Sums of squares for a spin-½ chain of period two with XZX, YXY and Z terms

Each cell n ∈ ℤ has two spins ½, with Pauli matrices (Xₙ, Yₙ, Zₙ) and (X′ₙ, Y′ₙ, Z′ₙ), and

H = Σₙ [−X′ₙZₙ₊₁X′ₙ₊₁ − YₙX′ₙYₙ₊₁ − 1.5 Z′ₙ].

Bound the ground-state energy per cell, e, by writing H as a constant plus squares.

Bounds are rounded outwards (lower ones down, upper ones up). Gaps come from the printed numbers.

Term by term, e ≥ −3.5. Anticommuting terms do better: (−X′₁Z₂X′₂ − Y₁X′₁Y₂ − 1.5Z′₁)² = 4.25, so e ≥ −√4.25 ≥ −2.062.

A square A†A has a nonnegative mean, and a Pauli string's lies in [−1, 1]. Write ≃ for equality once summed over translates.
A = 4 − 3Z′₁ − 2Y₁X′₁Y₂ − 2X′₁Z₂X′₂ has A†A = 33 − 24Z′₁ − 16Y₁X′₁Y₂ − 16X′₁Z₂X′₂.
The summand of H is then ≃ 0.0625 A†A − 2.0625, so e ≥ −2.0625. That does no better than the anticommuting sets.

Matrix-product states of bond dimension χ give e ≤ −1.858 (χ = 2) and −1.944 (χ = 4 to 32). The best product state found has −1.8588, which puts the correlation energy at about 0.0852. Gaps to −1.944 below are fractions of that.

A semidefinite program finds the best squares built from all strings, of limited length, in a window of sites (ordered 1, 1′, 2, …), with leftover terms of H bounded by their size:

most factors | most sites spanned | window | strings | e ≥ | gap | time
1 | 1 | 4 | 13 | −3.5 | 18× | 0.01 s
1 | 1 | 12 | 37 | −3.5 | 18× | 0.01 s
2 | 2 | 4 | 40 | −2.062 | 138% | 0.02 s
2 | 2 | 10 | 112 | −2.062 | 138% | 0.03 s
2 | 3 | 6 | 100 | −1.984 | 47% | 0.03 s
3 | 3 | 4 | 112 | −2.062 | 138% | 0.02 s
3 | 3 | 6 | 208 | −1.979 | 41% | 0.05 s
2 | 3 | 10 | 184 | −1.984 | 47% | 0.04 s
3 | 3 | 8 | 304 | −1.976 | 38% | 0.09 s
3 | 3 | 12 | 496 | −1.975 | 36% | 0.2 s
3 | 4 | 6 | 397 | −1.978 | 40% | 0.1 s
4 | 4 | 6 | 640 | −1.978 | 40% | 0.2 s
4 | 4 | 8 | 1024 | −1.956 | 14% | 0.5 s

So −1.956 ≤ e ≤ −1.944. The lower bound comes from the row (4, 4, 8), by a separate certificate that is not printed.

uncertified mean | best row's optimum | trial state
X′ₙZₙ₊₁X′ₙ₊₁ | 0.331 | 0.289
YₙX′ₙYₙ₊₁ | 0.500 | 0.509
Z′ₙ | 0.750 | 0.764